Diffusion coefficient of a generalized exclusion process with up to 2 particles a site

Each site of an infinite chain holds 0 to 2 particles. Strings of adjacent sites change at these rates:
10 ⇌ 01: 3 both ways
11 ⇌ 02: 1/2 forward, 1 back
20 ⇌ 11: 1 forward, 1/2 back
21 ⇌ 12: 2 both ways
In equilibrium the sites are independent, and 0, 1, 2 have probabilities 1/5, 2/5, 2/5. Particles are conserved, so there is no gap: if nothing else is conserved, hydrodynamics predicts that a wave of small wave number k relaxes at the rate Dk². Bound the Green–Kubo coefficient D.

Bounds are rounded outwards (lower ones down, upper ones up). Percentages come from the printed bounds, and the one after “at least” is rounded down.

The density is 6/5, and the particle number's variance per site is χ = 14/25. By the Varadhan–Spohn formula, Dχ is the infimum of ΣPc(d + δG)². The sum is over the forward moves, of probability P, rate c and particle displacement d, and δG is the change in any weighted count G of local patterns. G = 0 gives Dχ ≤ (2/25)(3) + (4/25)(1/2) + (2/25) + (4/25)(2) = 18/25, so D ≤ 9/7.

Upper bounds. Let N count a pattern, with * for any site. Scaling one count optimally removes b²/A, where b = ΣPc·d·δG and A = ΣPc·δG². For G = N(12) − N(21), the flux Pc splits by (d, δG) as (1, −1): 48/625, (1, 0): 226/625, (1, 1): 144/625, (1, 2): 32/625. The distinct gains from a pattern of up to 3 sites that contains no 0, alone or less its mirror image:
G | b | A | D ≤
N(12) | 16/125 | 208/625 | 1.198
N(112) | 32/625 | 0.2299 | 1.266
N(122) | 32/625 | 0.1761 | 1.260
N(12) − N(21) | 32/125 | 64/125 | 1.058
N(112) − N(211) | 64/625 | 688/3125 | 1.201
N(122) − N(221) | 64/625 | 128/625 | 1.195
Together, N(12) − N(21) and N(1*2) − N(2*1) have A = [[320,−120], [−120,352]]/625 and b = (32/125, 0). The weights −A⁻¹b = (−176/307, −60/307) remove b·A⁻¹b, and give D ≤ 1.024.

Lower bounds. Take other reversible rates a, of either sign, on the same moves, such that forward minus backward rates in a window equal h(window less its last site) − h(window less its first). Then ΣPa·δG = 0 for every G, and Cauchy–Schwarz gives Dχ ≥ (ΣPad)²/Σ(Pa²/c).
With each rule padded to 2 sites, take a = 1 for 10→01, 2 for 11→02, 4 for 20→11, 3 for 21→12. Then h = [1] + 4[2], where brackets test a pattern. So Dχ ≥ (6/5)²/(248/75), and D ≥ 675/868.
With each rule padded to 4 sites, take a = 14 for 0100→0010, 16 for 0101→0011, 10 for 0102→0012, 16 for 1100→1010, 18 for 1101→1011, 12 for 1102→1012, 10 for 2100→2010, 12 for 2101→2011, 6 for 2102→2012, 5 for 0110→0020, 8 for 0111→0021, 10 for 0112→0022, 3 for 1110→1020, 6 for 1111→1021, 8 for 1112→1022, 3 for 2111→2021, 5 for 2112→2022, 10 for 0200→0110, 6 for 0201→0111, 16 for 1200→1110, 12 for 1201→1111, 6 for 1202→1112, 20 for 2200→2110, 16 for 2201→2111, 10 for 2202→2112, 6 for 0210→0120, 10 for 0211→0121, 10 for 0212→0122, 10 for 1210→1120, 14 for 1211→1121, 14 for 1212→1122, 10 for 2210→2120, 14 for 2211→2121, 14 for 2212→2122, and otherwise 0. Then h = 14[*1*] + 2[*11] − 4[*12] + 10[*2*] + 6[*21] + 10[*22] − 2[1*1] + 4[1*2] + 2[11*] − 5[111] − 10[112] + 6[12*] − 10[122] + 4[2*1] + 10[2*2] − 4[21*] − 10[211] − 10[212] + 10[22*] − 10[221] − 20[222]. So Dχ ≥ (588/125)²/(25264/625), and D ≥ 0.9775.

Optimizing over all patterns, or all such rates, within a window:
sites | independent choices of a | D ≥ | D ≤ | seconds
2 | 2 | 0.7777 | 1.058 | <0.01
3 | 2 | 0.7777 | 1.023 | 0.01
4 | 8 | 0.9781 | 1.0164 | 0.1
5 | 16 | 0.9877 | 1.0150 | 0.9
6 | 54 | 1.0074 | – | 0.5

So 1.0074 ≤ D ≤ 1.0150, a width of 0.75% of the upper bound. The uncorrelated estimate G = 0 is too high by at least 26%. With the same rates at other densities (a on 5 sites, G on 4):
density | bound from G = 0 | D ≥ | D ≤
22/101 | 2.227 | 2.151 | 2.161
10/17 | 1.609 | 1.348 | 1.380
42/25 | 1.452 | 1.344 | 1.353
342/181 | 1.734 | 1.714 | 1.716